Frustration among eleven commuting Pauli strings on four qubits

Each site has a spin ½ with Pauli matrices X, Y, Z, and a string is a product of these. Using the relations among its commuting terms, find the lowest eigenvalue E₀ of
  (a) H = Z₁Z₃ + 3Y₂Z₄ − 3X₁Y₂X₃ − Y₁Y₂Y₃ − 2Z₁Z₂X₄ − X₁X₃Z₄ + 2X₂Z₃Y₄ − 2Z₂Z₃X₄ + 2Y₁Z₂X₃Y₄ + 2X₁Z₂Y₃Y₄ + Z₁Y₂Z₃Z₄
  (b) H = Z₁X₃ − Y₂Y₄ − X₁Y₂Z₃ − 2Z₁Z₂Z₄ − Z₁X₂X₄ + X₁Z₃Y₄ − 2Y₁Y₃Y₄ + 2X₂X₃X₄ + 2Z₂X₃Z₄ − 2Z₁Y₂X₃Y₄ + 2Y₁X₂Z₃Z₄
  (c) H = −2Z₁X₃ − 3Z₂X₄ − 3Y₁Z₂Y₃ − X₁Z₂Z₃ + 3Z₁Y₂Y₄ − Z₁X₂Z₄ − 2Y₁Y₃X₄ − Y₂X₃Y₄ + X₂X₃Z₄ + 2Z₁Z₂X₃X₄ − 2X₁Y₂Y₃Z₄
  (d) H = −2Y₁X₃ + X₂Y₄ − 2Z₁X₂Z₃ − 2Y₁Z₂Z₄ − Y₁Y₂X₄ + X₁Y₃Y₄ − 3Z₁Z₃Y₄ + Z₂X₃Z₄ + Y₂X₃X₄ + X₁Z₂Z₃X₄ − 2Z₁Z₂Y₃X₄

(a) Give each string the sign that H favours: g₁ = −Z₁Z₃, g₂ = −Y₂Z₄, g₃ = X₁Y₂X₃, g₄ = Y₁Y₂Y₃, g₅ = Z₁Z₂X₄, g₆ = X₁X₃Z₄, g₇ = −X₂Z₃Y₄, g₈ = Z₂Z₃X₄, g₉ = −Y₁Z₂X₃Y₄, g₁₀ = −X₁Z₂Y₃Y₄, g₁₁ = −Z₁Y₂Z₃Z₄. With the projectors uₖ = (1 − gₖ)/2,
  H = −20 + 2u₁ + 6u₂ + 6u₃ + 2u₄ + 4u₅ + 2u₆ + 4u₇ + 4u₈ + 4u₉ + 4u₁₀ + 2u₁₁.

Where a product is −1, at least one factor is −1. Among the frustrated products are
  g₁g₅g₈ = (−Z₂Z₃X₄)(Z₂Z₃X₄) = −1, so u₁ + u₅ + u₈ ≥ 1
  g₂g₇g₈ = (−Z₂Z₃X₄)(Z₂Z₃X₄) = −1, so u₂ + u₇ + u₈ ≥ 1
  g₃g₇g₁₀ = (X₁Z₂Y₃Y₄)(−X₁Z₂Y₃Y₄) = −1, so u₃ + u₇ + u₁₀ ≥ 1
  g₅g₆g₉ = (Y₁Z₂X₃Y₄)(−Y₁Z₂X₃Y₄) = −1, so u₅ + u₆ + u₉ ≥ 1
  g₂g₃g₄g₁₁ = (−X₁X₃Z₄)(Y₁Y₂Y₃)(−Z₁Y₂Z₃Z₄) = (Z₁Y₂Z₃Z₄)(−Z₁Y₂Z₃Z₄) = −1, so u₂ + u₃ + u₄ + u₁₁ ≥ 1
With weights 2, 2, 2, 2 and 2 they add up to 2u₁ + 4u₂ + 4u₃ + 2u₄ + 4u₅ + 2u₆ + 4u₇ + 4u₈ + 2u₉ + 2u₁₀ + 2u₁₁ ≥ 10. No coefficient exceeds H's, so E₀ ≥ −20 + 10 = −10.

The strings g₁, g₂, g₃ and g₅ are independent, so some state has g₁ = −1, g₂ = g₃ = g₅ = 1. In it
  g₄ = g₁g₃ = −1
  g₆ = −g₂g₃ = −1
  g₇ = g₁g₂g₅ = −1
  g₈ = −g₁g₅ = 1
  g₉ = g₂g₃g₅ = 1
  g₁₀ = −g₁g₂g₃g₅ = 1
  g₁₁ = −g₁g₂ = 1
It pays for g₁, g₄, g₆ and g₇, and has energy −20 + 2 + 2 + 2 + 4 = −10. The bounds meet, so E₀ = −10.

(b) Let g₁ = −Z₁X₃, g₂ = Y₂Y₄, g₃ = X₁Y₂Z₃, g₄ = Z₁Z₂Z₄, g₅ = Z₁X₂X₄, g₆ = −X₁Z₃Y₄, g₇ = Y₁Y₃Y₄, g₈ = −X₂X₃X₄, g₉ = −Z₂X₃Z₄, g₁₀ = Z₁Y₂X₃Y₄, g₁₁ = −Y₁X₂Z₃Z₄. Then
  H = −17 + 2u₁ + 2u₂ + 2u₃ + 4u₄ + 2u₅ + 2u₆ + 4u₇ + 4u₈ + 4u₉ + 4u₁₀ + 4u₁₁.

Among the frustrated products are
  g₁g₂g₁₀ = (−Z₁Y₂X₃Y₄)(Z₁Y₂X₃Y₄) = −1, so u₁ + u₂ + u₁₀ ≥ 1
  g₇g₈g₁₁ = (Y₁X₂Z₃Z₄)(−Y₁X₂Z₃Z₄) = −1, so u₇ + u₈ + u₁₁ ≥ 1
With weights 2 and 4 they add up to 2u₁ + 2u₂ + 4u₇ + 4u₈ + 2u₁₀ + 4u₁₁ ≥ 6, so E₀ ≥ −17 + 6 = −11.

The strings g₁, g₂, g₃ and g₄ are independent, so some state has g₁ = g₃ = g₄ = 1, g₂ = −1. In it
  g₅ = −g₂g₄ = 1
  g₆ = −g₂g₃ = 1
  g₇ = −g₁g₂g₃ = 1
  g₈ = −g₁g₂g₄ = 1
  g₉ = g₁g₄ = 1
  g₁₀ = −g₁g₂ = 1
  g₁₁ = −g₃g₄ = −1
It pays for g₂ and g₁₁, and has energy −17 + 2 + 4 = −11. The bounds meet, so E₀ = −11.

(c) Let g₁ = Z₁X₃, g₂ = Z₂X₄, g₃ = Y₁Z₂Y₃, g₄ = X₁Z₂Z₃, g₅ = −Z₁Y₂Y₄, g₆ = Z₁X₂Z₄, g₇ = Y₁Y₃X₄, g₈ = Y₂X₃Y₄, g₉ = −X₂X₃Z₄, g₁₀ = −Z₁Z₂X₃X₄, g₁₁ = X₁Y₂Y₃Z₄. Then
  H = −21 + 4u₁ + 6u₂ + 6u₃ + 2u₄ + 6u₅ + 2u₆ + 4u₇ + 2u₈ + 2u₉ + 4u₁₀ + 4u₁₁.

Among the frustrated products are
  g₁g₂g₁₀ = (Z₁Z₂X₃X₄)(−Z₁Z₂X₃X₄) = −1, so u₁ + u₂ + u₁₀ ≥ 1
  g₁g₅g₈ = (−Y₂X₃Y₄)(Y₂X₃Y₄) = −1, so u₁ + u₅ + u₈ ≥ 1
  g₂g₅g₆ = (−Z₁X₂Z₄)(Z₁X₂Z₄) = −1, so u₂ + u₅ + u₆ ≥ 1
  g₄g₇g₁₀ = (Z₁Z₂X₃X₄)(−Z₁Z₂X₃X₄) = −1, so u₄ + u₇ + u₁₀ ≥ 1
With weights 2, 2, 2 and 2 they add up to 4u₁ + 4u₂ + 2u₄ + 4u₅ + 2u₆ + 2u₇ + 2u₈ + 4u₁₀ ≥ 8, so E₀ ≥ −21 + 8 = −13.

The strings g₁, g₂, g₃ and g₅ are independent, so some state has g₁ = g₂ = g₃ = g₅ = 1. In it
  g₄ = g₁g₃ = 1
  g₆ = −g₂g₅ = −1
  g₇ = g₂g₃ = 1
  g₈ = −g₁g₅ = −1
  g₉ = g₁g₂g₅ = 1
  g₁₀ = −g₁g₂ = −1
  g₁₁ = g₂g₃g₅ = 1
It pays for g₆, g₈ and g₁₀, and has energy −21 + 2 + 2 + 4 = −13. The bounds meet, so E₀ = −13.

(d) Let g₁ = Y₁X₃, g₂ = −X₂Y₄, g₃ = Z₁X₂Z₃, g₄ = Y₁Z₂Z₄, g₅ = Y₁Y₂X₄, g₆ = −X₁Y₃Y₄, g₇ = Z₁Z₃Y₄, g₈ = −Z₂X₃Z₄, g₉ = −Y₂X₃X₄, g₁₀ = −X₁Z₂Z₃X₄, g₁₁ = Z₁Z₂Y₃X₄. Then
  H = −17 + 4u₁ + 2u₂ + 4u₃ + 4u₄ + 2u₅ + 2u₆ + 6u₇ + 2u₈ + 2u₉ + 2u₁₀ + 4u₁₁.

Among the frustrated products are
  g₁g₄g₈ = (Z₂X₃Z₄)(−Z₂X₃Z₄) = −1, so u₁ + u₄ + u₈ ≥ 1
  g₁g₅g₉ = (Y₂X₃X₄)(−Y₂X₃X₄) = −1, so u₁ + u₅ + u₉ ≥ 1
  g₁g₆g₇ = (−Z₁Z₃Y₄)(Z₁Z₃Y₄) = −1, so u₁ + u₆ + u₇ ≥ 1
  g₂g₄g₅ = (−Y₁Y₂X₄)(Y₁Y₂X₄) = −1, so u₂ + u₄ + u₅ ≥ 1
  g₂g₈g₉ = (Y₂X₃X₄)(−Y₂X₃X₄) = −1, so u₂ + u₈ + u₉ ≥ 1
  g₄g₇g₁₀ = (X₁Z₂Z₃X₄)(−X₁Z₂Z₃X₄) = −1, so u₄ + u₇ + u₁₀ ≥ 1
With weights 1, 1, 2, 1, 1 and 2 they add up to 4u₁ + 2u₂ + 4u₄ + 2u₅ + 2u₆ + 4u₇ + 2u₈ + 2u₉ + 2u₁₀ ≥ 8, so E₀ ≥ −17 + 8 = −9.

The strings g₁, g₂, g₃ and g₄ are independent, so some state has g₁ = g₂ = −1, g₃ = g₄ = 1. In it
  g₅ = −g₂g₄ = 1
  g₆ = g₁g₂g₃ = 1
  g₇ = −g₂g₃ = 1
  g₈ = −g₁g₄ = 1
  g₉ = g₁g₂g₄ = 1
  g₁₀ = g₂g₃g₄ = −1
  g₁₁ = g₁g₂g₃g₄ = 1
It pays for g₁, g₂ and g₁₀, and has energy −17 + 4 + 2 + 2 = −9. The bounds meet, so E₀ = −9.